The 5fδ level of CH⁶⁺ at R = 2.5 bohr

An electron in ℝ³ has H = −½Δ − 6/r_A − 1/r_B in atomic units, with A and B fixed 2.5 apart. In ξ = (r_A+r_B)/2.5 and η = (r_B−r_A)/2.5, 5fδ has axial angular momentum m = 2, one node in ξ and one node in η. We enclose the 5fδ eigenvalue E.

Bounds are rounded outwards (lower ones down, upper ones up). Gaps and percentages come from the printed numbers, unless stated otherwise.

At R = 0 the level is the 5f state of charge 7, at −49/50. 4dδ and 5fδ never cross, so at large R they end at −9/8 (n = 4 on A) and −18/25 (n = 5 on A), 5fδ with parabolic numbers n₁ = 1, n₂ = 1.

With E = −(8/25)p², 2r_Ar_B(H−E) splits into
X = −∂(ξ²−1)∂ + 4/(ξ²−1) + p²(ξ²−1) − 17.5ξ on ξ > 1 and Y = −∂(1−η²)∂ + 4/(1−η²) + p²(1−η²) − 12.5η on |η| < 1.
Let α be X's second eigenvalue, and β Y's second. Both grow with p, and they cancel at the p of 5fδ. So any p and λ with α ≥ λ ≥ −β prove E ≥ −(8/25)p², and the reverse inequalities prove the reverse.

For a lower bound take p = 1.735 and λ = −13.6, and put ν = 17.5/2p = 1750/347 and x = 3.47(ξ−1). Expand in Laguerre functions, f = x e^(−x/2) Σ cₖLₖ⁽²⁾(x), whose squared norms go as the binomials C(k+2,2). X is the diagonal 6.94(k+3/2) − ν(ν−1) − 17.5, plus D†D with D = x d/dx + x/2 − 1403/347, minus 6.94/(x+6.94). D†D is a sum of squares that link neighbouring k. The last term is −1 plus more squares, since f²x/(x+6.94) is the minimum of (f−d)² + xd²/6.94 over a second series d with coefficients dₖ. Dropping the squares that reach k ≥ 3 can only lower X + 13.6. It leaves a diagonal tail ≥ 5.93 and this form, exact in the proof and rounded here:
−14.88c₀² − 23.82c₁² − 6.006c₂² + (3.043c₀ + 3c₁)² + 3(2.043c₁ + 4c₂)² + (c₀ − d₀)² + 3(c₁ − d₁)² + 6(c₂ − d₂)² + 0.4323(d₀ − d₁)² + 1.729(d₁ − d₂)².
Gaussian elimination, here and below on the exact form, gives the pivots 1.43 (d₀), −5.32 (c₀), 5.05 (d₁), 13.9 (c₁), 7.03 (d₂), 2.68 (c₂). Each negative one counts an eigenvalue under λ, and with one negative pivot, α ≥ −13.6.

On series Σ (2l+1)uₗPₗ⁽²⁾(η) of associated Legendre functions, Y − 13.6 has the form Σ C(l+2,4)[(2l+1)(l²+l−26.1)uₗ² + 12.5(l+3)(uₗ−uₗ₊₁)² + 3.010225(l+3)(l+4)(uₗ−uₗ₊₂)²/(2l+3)]. Dropping the squares that reach l ≥ 7 leaves a tail ≥ 29.9 and this symmetric 5×5 band matrix:
l | diagonal | to l+1 | to l+2 | pivot
2 | −25.10 | −62.5 | −12.90 | −25.1
3 | 14.24 | −375 | −70.24 | 170
4 | 1107 | −1313 | −229.9 | 421
5 | 6384 | −3500 | – | 1336
6 | 18199 | – | – | 4272
With one negative pivot, β ≥ 13.6 and E ≥ −(8/25)(1.735)² ≥ −0.964.

For an upper bound keep every square, but set the coefficients with k ≥ 3 or l ≥ 7 to zero, which can only raise α and β. At p = 1.71, λ = −13.8 and ν = 875/171, X + 13.8 gives
−15.51c₀² − 26.00c₁² − 10.96c₂² + (3.117c₀ + 3c₁)² + 3(2.117c₁ + 4c₂)² + 6(1.117c₂)² + (c₀ − d₀)² + 3(c₁ − d₁)² + 6(c₂ − d₂)² + 0.4386(d₀ − d₁)² + 1.754(d₁ − d₂)² + 4.386d₂²,
with pivots 1.44 (d₀), −5.49 (c₀), 5.08 (d₁), 12.9 (c₁), 11.4 (d₂), −0.472 (c₂), so α < −13.8. Y − 13.8 gives Σ C(l+2,4)[(2l+1)(l²+l−26.3)uₗ² + 12.5(l+3)(uₗ−uₗ₊₁)² + 2.9241(l+3)(l+4)(uₗ−uₗ₊₂)²/(2l+3)]:
l | diagonal | to l+1 | to l+2 | pivot
2 | −26.47 | −62.5 | −12.53 | −26.5
3 | 5.229 | −375 | −68.23 | 153
4 | 1073 | −1313 | −223.3 | 298
5 | 6872 | −3500 | – | −377
6 | 27113 | – | – | 83049
With 2 negative pivots, β < 13.8 and E < −0.935.

Keeping N Laguerre and L Legendre terms, and tuning p, gives these bounds on E. The spreads are the distances between the two bounds on α, and on β, at the true p.
N | L | α spread | β spread | lower | upper | gap/(−E) | time
0 | 0 | – | – | −2.26 | none | – | 5 ms
3 | 3 | 0.3 | 5 | −1.12 | −0.91 | 22% | 10 ms
3 | 5 | 0.3 | 0.1 | −0.958 | −0.940 | 1.9% | 8 ms
4 | 7 | 7×10⁻⁵ | 0.0002 | −0.9483996 | −0.9483897 | 0.0010% | 8 ms
5 | 9 | 1×10⁻⁶ | 7×10⁻⁸ | −0.948391451 | −0.948391409 | 4.4×10⁻⁶% | 8 ms
The first row, with no squares, solves 10p + 8.75/p − 76.5625/p² = 19. With long cuts but one whole group of squares omitted, the bound is −1.61 without 12.5(1−η) (70% too low), −1.22 without D†D (29% too low), −1.05 without p²(1−η²) (11% too low) and −0.964 without the differences of the dₖ (1.6% too low).

Uncertified, the eigenfunctions of X and Y for 5fδ have ⟨ξ⟩ = 2.606, ⟨ξ²⟩ = 8.479, ⟨η⟩ = 0.109 and ⟨η²⟩ = 0.252. So ⟨1/r_A⟩ = (4/5)(2.606 + 0.109)/(8.479 − 0.252) = 0.264, ⟨1/r_B⟩ = (4/5)(2.606 − 0.109)/(8.479 − 0.252) = 0.243. Their unrounded values give ⟨−½Δ⟩ = 0.878 and, by the virial theorem, dE/dR = 0.028.

Going through the components of 5f, cuts that reach a gap of 0.01% before rounding give:
level | ξ, η nodes | p | N | L | E
5fσ | 1, 3 | 1.9 | 5 | 9 | [−1.1058, −1.1056]
5fπ | 1, 2 | 1.8 | 5 | 8 | [−0.99837, −0.99834]
5fδ | 1, 1 | 1.7 | 4 | 7 | [−0.94840, −0.94838]
5fφ | 1, 0 | 1.7 | 4 | 5 | [−0.91815, −0.91805]
This proves 5fσ < 5fπ < 5fδ < 5fφ.